A four-state model of the occupation of 5σ in BeB, bounded by hand

BeB has a bond of 1.96 Å, with z pointing from Be to B. Take the Coulomb Hamiltonian Ĥ of 5 electrons (4 more are frozen) in 8 orbitals: 3σ² 4σ² 1π¹ of Hartree–Fock (ROHF) in cc-pVTZ, and the 5 virtual combinations closest to the ANO-RCC-MB space. A is the occupation of 5σ, the number of electrons in that orbital.

Keep only the ROHF determinant Φ and the normalized parts 4σ² → 5σ² of ĤΦ, 4σ 1π → 5σ 2π of ĤΦ and 4σ² → 1π² of ĤΦ. In that order, rounding defines a finite model. With rows separated by semicolons, the energy above Φ's, in 0.01 Eh, is
H = [0, 10, 7, 3; 10, 21, 7, 1; 7, 7, 38, 0; 3, 1, 0, 16],
and A = 0.1B, with
B = [0, 0, 0, 0; 0, 20, 0, 0; 0, 0, 10, 0; 0, 0, 0, 0].
Enclose ⟨B⟩ in the lowest eigenvector ψ of H, whose eigenvalue is E₀. Bounds are rounded outwards.

The bounds on s² and 2sΔ, and the second proof's energy U, are rounded up before they are used. Widths and the percentage come from the printed numbers.

Without its first row and column, H has Gershgorin discs that start at 21 − 7 − 1 = 13, 38 − 7 = 31 and 16 − 1 = 15. By interlacing, its second eigenvalue is at least β = 13. The discs of B give 0 ≤ B ≤ 20. A trial vector with mean energy U and variance σ² is within an angle of ψ whose sine s obeys s² ≤ σ²/(σ² + (β − U)²). If B has mean b and variance Δ² in it, splitting ψ along and across it gives b − 2sΔ − s²(b − 0) ≤ ⟨B⟩ ≤ b + 2sΔ + s²(20 − b).

Φ itself has U = b = 0, σ² = 10² + 7² + 3² = 158 and Δ² = 0. So s² ≤ 158/(158 + 13²) ≈ 0.484, 2sΔ ≤ 0, and ⟨B⟩ lies in [0.0, 9.7].

First-order perturbation theory gives (1, −10/21, −7/38, −3/16), and 20 times that rounds to v = (20, −10, −4, −4). Then v·v = 532, Hv = (−140, −42, −82, −14) and Bv = (0, −200, −40, 0), so U = −1996/532 ≈ −3.7519, σ² = 28284/532 − U² ≈ 39.089, b = 2160/532 ≈ 4.060 and Δ² = 41600/532 − b² ≈ 61.71. So s² ≤ 39.089/(39.089 + 16.752²) ≈ 0.123, 2sΔ ≤ 5.52, and ⟨B⟩ lies in [−2, 12].

Correcting each entry but the first by its residual over H_ii − U gives (20, −10 + 79.5/24.8, −4 + 97/41.8, −4 + 29/19.8), and 5 times that rounds to v = (100, −34, −8, −13). Then v·v = 11389, Hv = (−435, 217, 158, 58) and Bv = (0, −680, −80, 0), so U = −52896/11389 ≈ −4.64448, σ² = 264642/11389 − U² ≈ 1.6654, b = 23760/11389 ≈ 2.086 and Δ² = 468800/11389 − b² ≈ 36.81. So s² ≤ 1.6654/(1.6654 + 17.644²) ≈ 0.00533, 2sΔ ≤ 0.886, and ⟨B⟩ lies in [1.1, 3.1].

A second proof needs no gap. If H + λB − L is positive, its mean in ψ gives λ⟨B⟩ ≥ L − E₀ ≥ L − U, with U = −4.644 from the last v. Each L is just under the lowest eigenvalue of H + λB, found numerically, at the best of 12 round λ of each sign. For λ = 0.2 and L = −4.272 that matrix is [4.272, 10, 7, 3; 10, 29.272, 7, 1; 7, 7, 44.272, 0; 3, 1, 0, 20.272]. Eliminating from the last row up, exactly but shown rounded, leaves [3.828, 9.852, 7; 9.852, 29.2227, 7; 7, 7, 44.272], then [2.7212, 8.7452; 8.7452, 28.1159], and finally 2.7212 − 8.7452²/28.1159 ≈ 0.001. All pivots are positive, so ⟨B⟩ ≥ (−4.272 + 4.644)/0.2 = 1.86.

For λ = −0.2 and L = −5.2 that matrix is [5.2, 10, 7, 3; 10, 22.2, 7, 1; 7, 7, 41.2, 0; 3, 1, 0, 21.2]. Eliminating from the last row up, exactly but shown rounded, leaves [4.7755, 9.8585, 7; 9.8585, 22.1528, 7; 7, 7, 41.2], then [3.5862, 8.6692; 8.6692, 20.9635], and finally 3.5862 − 8.6692²/20.9635 ≈ 0.001. All pivots are positive, so ⟨B⟩ ≤ (−5.2 + 4.644)/(−0.2) = 2.78.

The second proof's interval is 2.2 times narrower than the first proof's best. Together they put ⟨B⟩ in [1.86, 2.78], and this model's ⟨A⟩ in [0.186, 0.278]. Diagonalization (uncertified) gives E₀ = −4.680, a second eigenvalue of 15.7 against β = 13, and ⟨B⟩ = 2.289, of whose size the width is 40%. With all ²B₁ states of these orbitals, ⟨A⟩ would be 0.26; the bounds cover neither the truncation nor the rounding.